Bottom of the lowest band, from local energies, in a body-centred cubic lattice with space group Ia3̄d

A particle in the infinite continuum has H = −∇² + V, where

V = −20 C₁
C₁ = cos 3x sin 3y sin 2z + cyclic

Lengths are in units of a/2π and energies of (2πħ/a)²/2m, for a cube of side a. Reciprocal vectors G = (h, j, l) have integer entries with h + j + l even, and |G|² = h² + j² + l². Bound the least energy E₀, which is measured from V's mean. “+ cyclic” adds the two images, under x → y → z → x, of all the terms before it in its sum.

Bounds are rounded outwards (lower ones down, upper ones up). Percentages come from the printed numbers.

Term by term V ≥ −(20×3) = −60, and subdividing the cell proves V ≥ v = −26.9. To improve on E₀ ≥ −26.9, write H = (∇ + ∇S)†·(∇ + ∇S) + ε, with S real and periodic. Here ε = V + ∇²S − |∇S|² is the local energy of exp(−S). The first term is nonnegative and annihilates exp(−S), so min ε ≤ E₀ ≤ max ε (Barta).

Build S from C₁. Each symmetrized wave C below has −∇²C = tC, so its coefficient in ∇Cᵢ·∇Cⱼ is that in CᵢCⱼ times (tᵢ + tⱼ − t)/2.

wave | t | size at most
C₁ | 22 | 3
C₂ = cos 4x + cos 4y + cos 4z | 16 | 3
C₃ = sin 6x cos y sin z + cyclic | 38 | 3
C₄ = cos 6x cos 4y − cos 6x cos 4z + cyclic | 52 | 6
C₅ = sin 6x cos 5y sin z + sin 6x cos y sin 5z + cyclic | 62 | 6
C₆ = cos(6x + 6y) + cos(6x − 6y) + cyclic | 72 | 6
C₇ = sin 6x cos 5y sin 5z + cyclic | 86 | 3
C₈ = cos 6x cos 6y cos 4z + cyclic | 88 | 3

C₁² = 3/8 − (1/8) C₂ − (1/4) C₃ + (1/8) C₄ + (1/4) C₅ − (1/16) C₆ − (1/4) C₇ + (1/8) C₈, so |∇C₁|² = 33/4 − (7/4) C₂ − (3/4) C₃ − (1/2) C₄ − (9/4) C₅ + (7/8) C₆ + (21/4) C₇ − (11/4) C₈

For S = s₁C₁, ε has mean −8.25 s₁², and its terms include C₁ times −20 − 22 s₁.

The coefficient −10/11 would make ∇²S cancel V. Tuned for a term-by-term estimate, S = −0.54 C₁ gives
ε = −2.4057 − 8.12 C₁ + 0.5103 C₂ + 0.2187 C₃ + 0.1458 C₄ + 0.6561 C₅ − 0.25515 C₆ − 1.5309 C₇ + 0.8019 C₈.
The waves add up to at most 39.888 in size, so E₀ ≥ −42.30, which is no better than v.

Tuned for the true minimum, S = −0.58 C₁ gives
ε = −2.7753 − 7.24 C₁ + 0.5887 C₂ + 0.2523 C₃ + 0.1682 C₄ + 0.7569 C₅ − 0.29435 C₆ − 1.7661 C₇ + 0.9251 C₈.
Subdivision proves −11.04 ≤ ε ≤ 10.9 everywhere.

Since min ε is concave in S, it can be maximized numerically, and then proved by subdivision. The listed waves join S in order of their terms' sizes in the last ε above. The shortfall is measured from the upper end of −6.17 ≤ E₀ ≤ −6.16, which Ritz's method and a Schur complement give in 520 fully symmetric functions (the ground state is positive, so it has that symmetry).

waves in S | rounded coefficient of C₁ | E₀ ≥ | relative shortfall | time
C₁ | −0.58 | −11.04 | 79% | 3.9 s
+ C₅, C₇ | −0.60 | −10.94 | 78% | 1.3 s
+ C₂, C₆, C₈ | −0.73 | −8.33 | 35% | 0.9 s
+ C₃, C₄ | −0.74 | −7.93 | 29% | 1.2 s

Second-order perturbation theory gives −20²×(3/8)/22 ≈ −6.818, which is provably too low, by about 11% of |E₀|.

Scale V by λ, and compare the first row's bound and relative shortfall with those of the Schur complement on the 7 functions of least t, which lowers λV among the rest to a floor proved afresh for each λ. Barta's bounds use the unrounded coefficients.

λ | E₀ at most | floor of λV | rounded coefficient in S | Barta | Schur
0.25 | −0.42284 | −6.72 | −0.21 | −1.117 (164%) | −0.42326 (0.099%)
1 | −6.16 | −26.9 | −0.58 | −11.04 (79%) | −6.83 (11%)
4 | −57.6 | −108 | −1.3 | −70.2 (22%) | −98.2 (70%)
16 | −323 | −430 | −2.8 | −349 (8.0%) | −482 (49%)

Barta's bound is the higher only at λ = 4 and 16.